Ground-state positivity for the Ising model in a tilted field on an open chain of three sites

Each site has a spin ½ with Pauli matrices X, Y, Z, and a string is a product of these. Without a trial state, bound ⟨O⟩ from below in every ground state, for
  (a) H = 4Z₁Z₂ + 4Z₂Z₃ − 2X₁ − X₂ − 2X₃ − Z₁ − Z₂ − Z₃
    O = −Z₁Z₂
  (b) H = 4Z₁Z₂ + 4Z₂Z₃ − 3X₁ − 3X₂ − 3X₃ − Z₁ − Z₂ − Z₃
    O = X₃
  (c) H = 2Z₁Z₂ + 2Z₂Z₃ − 3X₁ − 3X₂ − 3X₃ − Z₁ − 2Z₂ − Z₃
    O = X₃
  (d) H = −2Z₁Z₂ − 2Z₂Z₃ − 4X₁ − X₂ − 4X₃ − Z₁ − Z₂ − Z₃
    O = X₁

Lower bounds are rounded down. Percentages come from the rounded numbers as printed.

(a) No operator A can lower a ground state's energy E₀, so ⟨A†[H, A]⟩ = ⟨A†(H − E₀)A⟩ ≥ 0. Write Re for the Hermitian part. Squares have nonnegative means in any state. A commutator with H has mean 0 in any eigenstate. Take
  A₁ = X₁Z₂ + 4X₁ − 3iY₁Z₂
    [H, A₁] = 30iY₁Z₂ − 24X₁ − 12Z₁Z₂ + 2iX₁Y₂ + 6Y₁Y₂ + 6X₁Z₂
    Re(A₁†[H, A₁]) = −180 − 192Z₁Z₂ − 12Z₁ + 36X₁ + 20X₂ + 12Z₁X₂
  A₂ = 6 − 3X₁ − 6X₂ + 4Z₁ − 2iY₁Z₂ + 8iZ₁Y₂
    A₂†A₂ = 165 − 36X₁ − 72X₂ + 48Z₁ + 4X₁X₂ + 84Z₁Z₂ − 24Y₁Y₂ − 48Z₁X₂ − 16X₁Z₂
  i[H, Y₁Z₂]/2 = 4X₁ + 2Z₁Z₂ − Y₁Y₂ − X₁Z₂, whose mean is 0
Let W = 4Re(A₁†[H, A₁]) + A₂†A₂ − 24(i[H, Y₁Z₂]/2), and compare it with O term by term:
operator | coefficient in W | in 732·O
Z₁Z₂ | 4·(−192) + 84 − 24·2 = −732 | −732
Z₁ | 4·(−12) + 48 = 0 | 0
X₁ | 4·36 − 36 − 24·4 = 12 | 0
X₂ | 4·20 − 72 = 8 | 0
Z₁X₂ | 4·12 − 48 = 0 | 0
X₁X₂ | 4 | 0
Y₁Y₂ | −24 − 24·(−1) = 0 | 0
X₁Z₂ | −16 − 24·(−1) = 8 | 0
1 | 4·(−180) + 165 = −555 | 0
So 732·O = W + 555 − 12X₁ − 8X₂ − 4X₁X₂ − 8X₁Z₂. As ⟨W⟩ ≥ 0 and no string's mean exceeds 1 in size, ⟨O⟩ ≥ (555 − 12 − 8 − 4 − 8)/732 = 523/732 ≥ 0.7144.

Numerically (uncertified) the mean is 0.905, of which the bound proves 79%.

(b) Take
  A₁ = 2Z₃ − iY₃
    [H, A₁] = −8Z₂X₃ + 12iY₃ − 6Z₃ + 2X₃
    Re(A₁†[H, A₁]) = −24 − 8Z₂Z₃ + 30X₃ + 2Z₃
  A₂ = 6 + 6Z₂Z₃ − Z₃ − 4iZ₂Y₃
    A₂†A₂ = 89 + 72Z₂Z₃ − 12Z₃ − 12Z₂ − 48X₃ + 8Z₂X₃
  i[H, Z₂Y₃]/2 = 4X₃ − 3Y₂Y₃ + 3Z₂Z₃ − Z₂X₃, whose mean is 0
  i[H, Y₃]/2 = 4Z₂X₃ + 3Z₃ − X₃, whose mean is 0
Let W = 38Re(A₁†[H, A₁]) + 4A₂†A₂ + (i[H, Z₂Y₃]/2) − 8(i[H, Y₃]/2):
operator | in W | in 960·O
X₃ | 38·30 + 4·(−48) + 4 − 8·(−1) = 960 | 960
Z₂Z₃ | 38·(−8) + 4·72 + 3 = −13 | 0
Z₃ | 38·2 + 4·(−12) − 8·3 = 4 | 0
Z₂ | 4·(−12) = −48 | 0
Z₂X₃ | 4·8 − 1 − 8·4 = −1 | 0
Y₂Y₃ | −3 | 0
1 | 38·(−24) + 4·89 = −556 | 0
So 960·O = W + 556 + 13Z₂Z₃ − 4Z₃ + 48Z₂ + Z₂X₃ + 3Y₂Y₃. Thus ⟨O⟩ ≥ (556 − 13 − 4 − 48 − 1 − 3)/960 = 487/960 ≥ 0.5072.

Numerically the mean is 0.708, of which the bound proves 72%.

(c) Take
  A₁ = 4Z₃ − 3iY₃
    [H, A₁] = −12Z₂X₃ + 24iY₃ − 18Z₃ + 6X₃
    Re(A₁†[H, A₁]) = −144 − 36Z₂Z₃ + 150X₃ + 18Z₃
  A₂ = 9Y₃ + 6iZ₃ + 4iZ₂X₃ − 2iX₃
    A₂†A₂ = 137 − 108X₃ + 72Z₂Z₃ − 36Z₃ − 16Z₂
Let W = 2Re(A₁†[H, A₁]) + A₂†A₂:
operator | in W | in 192·O
X₃ | 2·150 − 108 = 192 | 192
Z₂Z₃ | 2·(−36) + 72 = 0 | 0
Z₃ | 2·18 − 36 = 0 | 0
Z₂ | −16 | 0
1 | 2·(−144) + 137 = −151 | 0
So 192·O = W + 151 + 16Z₂. Thus ⟨O⟩ ≥ (151 − 16)/192 = 45/64 ≥ 0.7031.

Numerically the mean is 0.955, of which the bound proves 74%.

(d) Take
  A₁ = 5Z₁ − 4iY₁
    [H, A₁] = 16X₁Z₂ + 40iY₁ − 32Z₁ + 8X₁
    Re(A₁†[H, A₁]) = −320 + 64Z₁Z₂ + 328X₁ + 32Z₁
  A₂ = 4 − 8Z₁Z₂ + 6iY₁Z₂ + iY₁
    A₂†A₂ = 117 − 64Z₁Z₂ − 96X₁ − 16X₁Z₂ + 12Z₂
  i[H, Y₁]/2 = −2X₁Z₂ + 4Z₁ − X₁, whose mean is 0
Let W = Re(A₁†[H, A₁]) + A₂†A₂ − 8(i[H, Y₁]/2):
operator | in W | in 240·O
X₁ | 328 − 96 − 8·(−1) = 240 | 240
Z₁Z₂ | 64 − 64 = 0 | 0
Z₁ | 32 − 8·4 = 0 | 0
X₁Z₂ | −16 − 8·(−2) = 0 | 0
Z₂ | 12 | 0
1 | −320 + 117 = −203 | 0
So 240·O = W + 203 − 12Z₂. Thus ⟨O⟩ ≥ (203 − 12)/240 = 191/240 ≥ 0.7958.

Numerically the mean is 0.815, of which the bound proves 98%.